The equation of state of the Hubbard model on a chain with pentagons and four sites per cell

Spin-½ electrons move on an infinite one-dimensional lattice with sites A, B, C and D in each cell. Each cell's bonds, with the far end's cell offset in brackets, are of three types:
  α: A–D, D–A(1)
  β: B–D, C–D
  γ: B–B(1), C–C(1)
Coordination numbers are 2 for A, 3 for B and C, and 4 for D.

  H = −Σ_bonds t T_ij + Σ_sites U d_i,

with T_ij = Σ_σ (c†_iσ c_jσ + h.c.), n_i = n_i↑ + n_i↓ and d_i = n_i↑ n_i↓. Here t = 1 and U = 3. Let e(n) be the ground-state energy per site at n electrons per site. What do bounds on it prove about the chemical potential, the charge gap at n = 1/2 and phase separation?

Bounds are rounded outwards (lower ones down, upper ones up), and the lines' intercepts down. Percentages come from the printed numbers.

Lower bounds come from Anderson's argument. In a symmetry-averaged state equivalent terms have equal means, so one cell of H − μ Σ n_i has the same mean as any cluster operator h with the same total coefficient for each type of term. That mean is at least the lowest level of h over all particle numbers. The equivalent sites are B ~ C. The coefficients are optimized on the sites B0 D0 A1 B1, and then on A0 B0 C0 D0 A1 B1 C1 D1, there with T_ij and S_i·S_j allowed on further pairs (S_i the spin at i), in 7 s a point. Sites are named by position, so B1 is site B of cell 1. Upper bounds are from matrix-product states of bond dimension up to 56. The gap between the two is given relative to the energy that the upper bound gains over uncorrelated sites, filled at random so as to minimize just the on-site terms.

At n = 1/2, with sites numbered from 1 as listed, the coefficients on four sites, at μ = −0.98, round to
  h = −2 T_23 − 2 T_12 − 2 T_14 + 3 d_3 + 4.95 d_1 + 1.05 d_4 + 3 d_2 + 0.98 n_3 + 1.67 n_1 + 0.29 n_4 + 0.98 n_2.
With 0, 1, 2, … electrons the lowest levels are about 0.00, −2.14, −3.646, −3.641, −3.12, 0.30, 4.64, 11.49, 19.84. The proved minimum gives e ≥ [−3.6462 − 0.98 × 2]/4 ≥ −1.402.

The table's other lower bounds, including all those on 8 sites, come from separate certificates that are not shown. Unless stated otherwise, what follows uses the better lower bound in each row. Each certificate holds at every density, as a line of slope μ below e(n).
n | lower bound, 4 sites | lower bound, 8 sites | upper bound | uncorrelated sites | gap | the better bound's line
1/8 | −0.388 | −0.388 | −0.364 | 0 | 6.6% | −0.001 − 3.103n
1/4 | −0.776 | −0.743 | −0.635 | 0 | 17% | −0.306 − 1.751n
1/2 | −1.402 | −1.100 | −0.935 | 0 | 18% | −0.552 − 1.096n
3/4 | −1.597 | −1.259 | −0.959 | 0 | 31% | −1.013 − 0.329n
1 | −1.596 | −1.183 | −0.823 | 0 | 44% | −2.54 + 1.357n
5/4 | −0.847 | −0.628 | −0.323 | 0.750 | 28% | −5.257 + 3.703n
3/2 | 0.098 | 0.388 | 0.530 | 1.500 | 15% | −6.364 + 4.501n
13/8 | 0.784 | 0.964 | 1.082 | 1.875 | 15% | −7.179 + 5.011n
7/4 | 1.474 | 1.602 | 1.671 | 2.250 | 12% | −7.866 + 5.41n
Exactly, e(0) = 0 and e(2) = 3.

Since e is convex, its slopes on either side of n lie between those of any chords to a lower and a higher density. The best chords give:
  n = 1/8: μ ≥ (−0.388 − 0)/0.125 ≥ −3.11 and μ ≤ (−0.635 + 0.388)/0.125 ≤ −1.97
  n = 1/4: μ ≥ (−0.743 − 0)/0.25 ≥ −2.98 and μ ≤ (−0.935 + 0.743)/0.25 ≤ −0.76
  n = 1/2: μ ≥ (−1.100 + 0.635)/0.25 ≥ −1.86 and μ ≤ (−0.823 + 1.100)/0.5 ≤ 0.56
  n = 3/4: μ ≥ (−1.259 + 0.635)/0.5 ≥ −1.25 and μ ≤ (−0.823 + 1.259)/0.25 ≤ 1.75
  n = 1: μ ≥ (−1.183 + 0.935)/0.5 ≥ −0.50 and μ ≤ (0.530 + 1.183)/0.5 ≤ 3.43
  n = 5/4: μ ≥ (−0.628 + 0.823)/0.25 ≥ 0.78 and μ ≤ (1.082 + 0.628)/0.375 ≤ 4.56
  n = 3/2: μ ≥ (0.388 + 0.323)/0.25 ≥ 2.84 and μ ≤ (1.671 − 0.388)/0.25 ≤ 5.14
  n = 13/8: μ ≥ (0.964 − 0.530)/0.125 ≥ 3.47 and μ ≤ (3 − 0.964)/0.375 ≤ 5.43
  n = 7/4: μ ≥ (1.602 − 0.530)/0.25 ≥ 4.28 and μ ≤ (3 − 1.602)/0.25 ≤ 5.60
The charge gap at n = 1/2, the jump of the slope, is at most 0.56 + 1.86 = 2.42. Chords cannot show that it is positive.

If two densities coexist, e is linear between them. That rules out these pairs, and any that enclose them:
  1/8 and 1/2: mixed with weights 2/3 and 1/3, they have energy at least −0.626, but e(1/4) ≤ −0.635;
  1/4 and 1: mixed with weights 2/3 and 1/3, they have energy at least −0.890, but e(1/2) ≤ −0.935;
  1/2 and 5/4: mixed with weights 1/3 and 2/3, they have energy at least −0.786, but e(1) ≤ −0.823;
  3/4 and 3/2: mixed with weights 1/3 and 2/3, they have energy at least −0.161, but e(5/4) ≤ −0.323;
  1 and 13/8: mixed with weights 1/5 and 4/5, they have energy at least 0.534, but e(3/2) ≤ 0.530;
  3/2 and 2: mixed with weights 1/2 and 1/2, they have energy at least 1.694, but e(7/4) ≤ 1.671.

At a given μ the density minimizes e − μn. A line a + sn and a trial value Φ of e − μn then require a + (s − μ)n ≤ Φ.
  At μ = −1.5 the state with n = 1/4 reaches −0.260, so n ≥ (−0.260 + 0.001)/(−3.103 + 1.5) ≥ 0.16 and n ≤ (−0.260 + 1.013)/(−0.329 + 1.5) ≤ 0.65.
  At μ = 0.5 the state with n = 3/4 reaches −1.334, so n ≥ (−1.334 + 0.552)/(−1.096 − 0.5) ≥ 0.48 and n ≤ (−1.334 + 5.257)/(3.703 − 0.5) ≤ 1.23.
  At μ = 2 the state with n = 1 reaches −2.823, so n ≥ (−2.823 + 1.013)/(−0.329 − 2) ≥ 0.77 and n ≤ (−2.823 + 6.364)/(4.501 − 2) ≤ 1.42.
  At μ = 3.5 the state with n = 3/2 reaches −4.720, so n ≥ (−4.720 + 2.540)/(1.357 − 3.5) ≥ 1.01 and n ≤ (−4.720 + 7.179)/(5.011 − 3.5) ≤ 1.63.